16 spin-polarized electrons on Haldane's sphere at 2l = 24 with Coulomb repulsion in the n = 1 level

N = 16 spin-polarized electrons share the 25 orbitals of one Landau level on a sphere, a finite shell with l = 12. That is the value 2l = (3/2) N of the conjugate Laughlin ν = 2/3 state. With n_m the number of pairs of angular momentum 2l − m (m odd), and Haldane's pseudopotentials V_m as coefficients,
H = 0.4642 n₁ + 0.3635 n₃ + 0.2734 n₅ + 0.2331 n₇ + 0.2093 n₉ + 0.1935 n₁₁ + 0.1825 n₁₃ + 0.1745 n₁₅ + 0.1688 n₁₇ + 0.1648 n₁₉ + 0.1622 n₂₁ + 0.1608 n₂₃.
These are the rounded values for 1/r (in units of e²/εℓ) in the n = 1 Landau level, with r the chord in magnetic lengths ℓ and radius √11. There is no neutralizing background. Bound the ground-state energy E.

Bounds are rounded outwards (lower ones down, upper ones up), and the certificate's constant down. Gaps come from the printed numbers, and the shares of the excess are rounded to sum to 100%.

The 12 numbers n_m ≥ 0 sum to 120. Spread evenly over the pair states they give 32.583, the mean energy of all 2,042,975 states. The occupations 0111111100000011111111100 of the L_z orbitals give E ≤ 31.909. An unrestricted determinant (0.4 s) gives E ≤ 31.864. The best vector in 45,207 occupation states (11 s) gives E ≤ 31.719. Gaps to the best upper bound are given as shares of the 0.864 gained below that mean.

Minimizing ⟨H⟩ over mean n_m, under conditions that every state obeys, bounds E from below. The rank-k density multipole has the square G_k = 16 + 2 Σ R_k(m) n_m ≥ 0, where the 6j symbol in R_k(m) = 25(−1)^m{12 12 24−m; 12 12 k} makes it a polynomial in x = (24 − m)(25 − m)/312 − 1: R₁ = x, R₂ = (312 x² + x − 104)/207. The nine holes form h_m = n_m − (7/25) w_m ≥ 0 pairs in a channel of w_m states, so n₁ ≥ 329/25, n₃ ≥ 301/25, n₅ ≥ 273/25 and so on.
With G₁ alone, the minimum 27.331 has n₇ ≈ 93.09 and n₉ = 296/11, where R₁ ≈ −0.019, −0.231 and G₁ = 0. Dually, with rounded multipliers, every V_m ≥ 0.2352 + 0.1125 R₁, and Σ R_k n_m ≥ −8, so E ≥ 120·0.2352 − 8·0.1125 ≥ 27.324.
With G₁ and G₂ alone, the minimum 29.996 has n₁ ≈ 2.60, n₅ ≈ 88.03 and n₂₃ ≈ 29.37, where R₂ ≈ 0.393, −0.430, 0.981 and G₁ = G₂ = 0. Dually, again with rounded multipliers, every V_m ≥ 0.2698 + 0.2039 R₁ + 0.0953 R₂, so E ≥ 120·0.2698 − 8·0.2992 ≥ 29.982.
With G₁, …, G₃ alone, the minimum 31.221 has n₁ ≈ 15.84, n₅ ≈ 56.97, n₁₃ ≈ 7.22 and n₁₅ ≈ 39.97, where R₃ ≈ 0, −0.312, 0.391, 0.173 and G₁ = G₂ = G₃ = 0.
With G₁, …, G₄ alone, the minimum 31.247 has n₁ ≈ 17.00, n₅ ≈ 47.05, n₇ ≈ 12.80, n₁₅ ≈ 39.72 and n₁₇ ≈ 3.43, where R₄ ≈ −0.298, 0.194, 0.381, −0.410, −0.178 and G₁ = G₂ = G₃ = G₄ = 0.
Each row gives the bound, and the multipole that its minimum violates most, both from unrounded n_m.
conditions | E ≥ | gap | worst multipole | time
G_k, k ≤ 1 | 27.331 | 508% | G₂ = −100 | <1 ms
G_k, k ≤ 2 | 29.996 | 199% | G₃ = −95 | 1 ms
G_k, k ≤ 3 | 31.221 | 58% | G₇ = −46 | 1 ms
G_k, k ≤ 4 | 31.247 | 55% | G₇ = −35 | 1 ms
G_k, k ≤ 5 | 31.247 | 55% | G₇ = −35 | 2 ms
G_k, k ≤ 6 | 31.249 | 54% | G₇ = −48 | 2 ms
G_k, k ≤ 8 | 31.426 | 34% | G₁₃ = −24 | 3 ms
G_k, k ≤ 10 | 31.455 | 31% | G₁₂ = −13 | 4 ms
G_k, k ≤ 12 | 31.457 | 30% | G₁₃ = −18 | 5 ms
G_k, k ≤ 16 | 31.466 | 29% | G₁₈ = −4.7 | 10 ms
G_k, k ≤ 20 | 31.475 | 28% | all ≥ 0 | 10 ms
all G_k, holes | 31.536 | 21% | all ≥ 0 | 20 ms
Onsager's choice, subtracting the potential's own multipole expansion, gives 30.420 (gap 150%).

A rounded certificate for the full linear program subtracts
0.0953 G₁ + 0.0457 G₂ + 0.0133 G₃ + 0.0008 G₇ + 0.0004 G₁₃ + 0.0026 G₁₄ + 0.0014 G₁₅ + 0.0155 h₃ + 0.0017 h₁₁ + 0.0039 h₂₁ + 0.0042 h₂₃
from H, leaving the constant −2.341356 and pair energies ≥ 0.282242. So E ≥ 120·0.282242 − 2.341356 ≥ 31.527. The best trial state's excess of 0.192 over that sits, by unrounded values, in h₃ (34%), G₂ (24%), G₃ (23%) and G₁₄ (4%), with the other 15% in smaller terms. The unrounded certificate, which isn't printed, proves the stronger 31.536.

For cubic O, O†O + OO† has no three-body part, so it constrains the n_m too. Its positivity for O = a†a†a† (T1: 31 blocks up to 4×4, 80 ms) gives 31.537 (gap 21%). Adding O = a†a†a (T2: 35 blocks up to 12×12, 0.2 s) gives 31.650 (gap 8.0%). In all, 31.650 ≤ E ≤ 31.719, with the lower bound from the run with T2, whose own certificate isn't printed.

The mean n_m for m ≤ 19 at each optimum, and the structure factor from all the unrounded n_m (uncertified):
m | x | spread evenly | linear program | + T1, T2 | best trial
1 | 0.77 | 18.80 | 15.02 | 16.04 | 15.01
3 | 0.48 | 17.20 | 12.04 | 13.30 | 16.18
5 | 0.22 | 15.60 | 28.08 | 20.54 | 20.18
7 | −0.02 | 14.00 | 12.40 | 16.30 | 14.23
9 | −0.23 | 12.40 | 11.18 | 13.17 | 11.63
11 | −0.42 | 10.80 | 7.56 | 10.15 | 10.27
13 | −0.58 | 9.20 | 7.22 | 7.83 | 9.18
15 | −0.71 | 7.60 | 11.30 | 6.59 | 8.22
17 | −0.82 | 6.00 | 7.58 | 5.84 | 6.68
19 | −0.90 | 4.40 | 4.81 | 4.92 | 4.61
G_k/16 for k = 1, …, 12, linear program: 0, 0, 0, 0.72, 1.55, 0.05, 0, 0.27, 0.56, 1.20, 0.93, 0.24.
+ T1, T2: 0.00, 0.04, 0.14, 1.14, 0.51, 0.31, 0.23, 0.39, 0.59, 0.70, 0.61, 0.46.
Best trial: 0.00, 0.06, 0.20, 0.60, 0.90, 0.46, 0.35, 0.41, 0.55, 0.62, 0.50, 0.36.

Adding ⟨H⟩ ≤ 31.719 and extremizing each quantity proves that every ground state has 13.34 ≤ ⟨n₁⟩ ≤ 17.43, 12.04 ≤ ⟨n₃⟩ ≤ 19.66, 2.06 ≤ ⟨G₅⟩ ≤ 21.24 and G₁ ≤ 0.719. As L(L + 1) = 156 G₁, its angular momentum is L ≤ 10, out of a possible 72.